Local energies for two bosons and an impurity on a star with four arms

The bonds ⟨ij⟩ are 1–2, 1–3, 1–4, 1–5. Two bosons hop with amplitude −t and an impurity with −t′. Two bosons on one site have energy U, and each boson on the impurity's site adds V. Enclose the lowest eigenvalue E₀ for
  (a) t = 1; t′ = 2; U = −2; V = 2
  (b) t = 2; t′ = 3; U = 6; V = −4

Bounds are rounded outwards (lower ones down, upper ones up). Percentages come from the rounded numbers as printed.

(a) Let ψ depend on the particles' sites, in the order named. No off-diagonal element is positive, so by Perron–Frobenius some ground state is nonnegative and has every symmetry. Up to the site permutations (2 3 4 5) and (2 3), and exchanging the bosons, the amplitudes (with their weights) are ψ₁ on [1,1,1] (1), ψ₂ on [1,1,2] (4), ψ₃ on [1,2,1] (8), ψ₄ on [1,2,2] (8), ψ₅ on [1,2,3] (24), ψ₆ on [2,2,1] (4), ψ₇ on [2,2,2] (4), ψ₈ on [2,2,3] (12), ψ₉ on [2,3,1] (12), ψ₁₀ on [2,3,2] (24), ψ₁₁ on [2,3,4] (24). The weight w counts the configurations that share an amplitude. H is symmetric for the squared norm Σ wψ², and ⟨H⟩ = Σ wψ(Hψ)/Σ wψ². On the amplitudes, H acts as
  (Hψ)₁ = 2ψ₁ − 8ψ₂ − 8ψ₃
  (Hψ)₂ = −2ψ₁ − 2ψ₂ − 2ψ₄ − 6ψ₅
  (Hψ)₃ = −ψ₁ + 2ψ₃ − 2ψ₄ − 6ψ₅ − ψ₆ − 3ψ₉
  (Hψ)₄ = −ψ₂ − 2ψ₃ + 2ψ₄ − ψ₇ − 3ψ₁₀
  (Hψ)₅ = −ψ₂ − 2ψ₃ − ψ₈ − ψ₁₀ − 2ψ₁₁
  (Hψ)₆ = −2ψ₃ − 2ψ₆ − 2ψ₇ − 6ψ₈
  (Hψ)₇ = −2ψ₄ − 2ψ₆ + 2ψ₇
  (Hψ)₈ = −2ψ₅ − 2ψ₆ − 2ψ₈
  (Hψ)₉ = −2ψ₃ − 4ψ₁₀ − 4ψ₁₁
  (Hψ)₁₀ = −ψ₄ − ψ₅ − 2ψ₉ + 2ψ₁₀
  (Hψ)₁₁ = −2ψ₅ − 2ψ₉
The row sums are −14, −12, −11, −5, −7, −12, −2, −6, −10, −2, −4, so E₀ ≥ −14 (Gershgorin).

For any positive ψ, the lowest level is a weighted average of the entry-by-entry ratios Hψ/ψ, as the overlap of ψ with that nonnegative ground state shows. So the least ratio is a lower bound (Barta), while ⟨H⟩ is an upper bound. ψ = (6, 5, 3, 2, 2, 3, 1, 2, 2, 1, 1) gives Hψ = (−52, −38, −25, −11, −16, −26, −8, −14, −14, −6, −8), with ratios of about −8.67, −7.6, −8.33, −5.5, −8, −8.67, −8, −7, −7, −6, −8. The least gives E₀ ≥ −26/3 ≥ −8.6667, and ⟨H⟩ = (−312 − 760 − 600 − 176 − 768 − 312 − 32 − 336 − 336 − 144 − 192)/(36 + 100 + 72 + 32 + 96 + 36 + 4 + 48 + 48 + 24 + 24) = −496/65 ≤ −7.6307.

ψ = (20, 15, 10, 5, 7, 11, 4, 6, 6, 3, 4) gives Hψ = (−160, −122, −81, −38, −52, −86, −24, −48, −48, −18, −26), with ratios of about −8, −8.13, −8.1, −7.6, −7.43, −7.82, −6, −8, −8, −6, −6.5. The least gives E₀ ≥ −122/15 ≥ −8.1334, and ⟨H⟩ = (−3200 − 7320 − 6480 − 1520 − 8736 − 3784 − 384 − 3456 − 3456 − 1296 − 2496)/(400 + 900 + 800 + 200 + 1176 + 484 + 64 + 432 + 432 + 216 + 384) = −2633/343 ≤ −7.6763.

Hence −8.1334 ≤ E₀ ≤ −7.6763, a gap of 8.1% of the trial energy's depth below the best unsymmetrized configuration (at −2). Numerically (uncertified) E₀ ≈ −7.7250, so the lower bound has 89% of the slack.

(b) Now
  (Hψ)₁ = −2ψ₁ − 12ψ₂ − 16ψ₃
  (Hψ)₂ = −3ψ₁ + 6ψ₂ − 4ψ₄ − 12ψ₅
  (Hψ)₃ = −2ψ₁ − 4ψ₃ − 3ψ₄ − 9ψ₅ − 2ψ₆ − 6ψ₉
  (Hψ)₄ = −2ψ₂ − 3ψ₃ − 4ψ₄ − 2ψ₇ − 6ψ₁₀
  (Hψ)₅ = −2ψ₂ − 3ψ₃ − 2ψ₈ − 2ψ₁₀ − 4ψ₁₁
  (Hψ)₆ = −4ψ₃ + 6ψ₆ − 3ψ₇ − 9ψ₈
  (Hψ)₇ = −4ψ₄ − 3ψ₆ − 2ψ₇
  (Hψ)₈ = −4ψ₅ − 3ψ₆ + 6ψ₈
  (Hψ)₉ = −4ψ₃ − 6ψ₁₀ − 6ψ₁₁
  (Hψ)₁₀ = −2ψ₄ − 2ψ₅ − 3ψ₉ − 4ψ₁₀
  (Hψ)₁₁ = −4ψ₅ − 3ψ₉
The row sums are −30, −13, −26, −17, −13, −10, −9, −1, −16, −11, −7, so E₀ ≥ −30.

ψ = (6, 3, 4, 2, 2, 2, 1, 1, 2, 1, 1) gives Hψ = (−112, −32, −68, −34, −26, −16, −16, −8, −28, −18, −14), with ratios of about −18.67, −10.67, −17, −17, −13, −8, −16, −8, −14, −18, −14. The least gives E₀ ≥ −56/3 ≥ −18.6667, and ⟨H⟩ = (−672 − 384 − 2176 − 544 − 1248 − 128 − 64 − 96 − 672 − 432 − 336)/(36 + 36 + 128 + 32 + 96 + 16 + 4 + 12 + 48 + 24 + 24) = −844/57 ≤ −14.8070.

ψ = (18, 6, 11, 6, 4, 4, 3, 2, 5, 3, 2) gives Hψ = (−284, −90, −172, −93, −63, −47, −42, −16, −74, −47, −31), with ratios of about −15.78, −15, −15.64, −15.5, −15.75, −11.75, −14, −8, −14.8, −15.67, −15.5. The least gives E₀ ≥ −142/9 ≥ −15.7778, and ⟨H⟩ = (−5112 − 2160 − 15136 − 4464 − 6048 − 752 − 504 − 384 − 4440 − 3384 − 1488)/(324 + 144 + 968 + 288 + 384 + 64 + 36 + 48 + 300 + 216 + 96) = −3656/239 ≤ −15.2970.

Hence −15.7778 ≤ E₀ ≤ −15.2970, a gap of 4.3% of the trial energy's depth below the best unsymmetrized configuration (at −4). Numerically E₀ ≈ −15.3790, so the lower bound has 83% of the slack.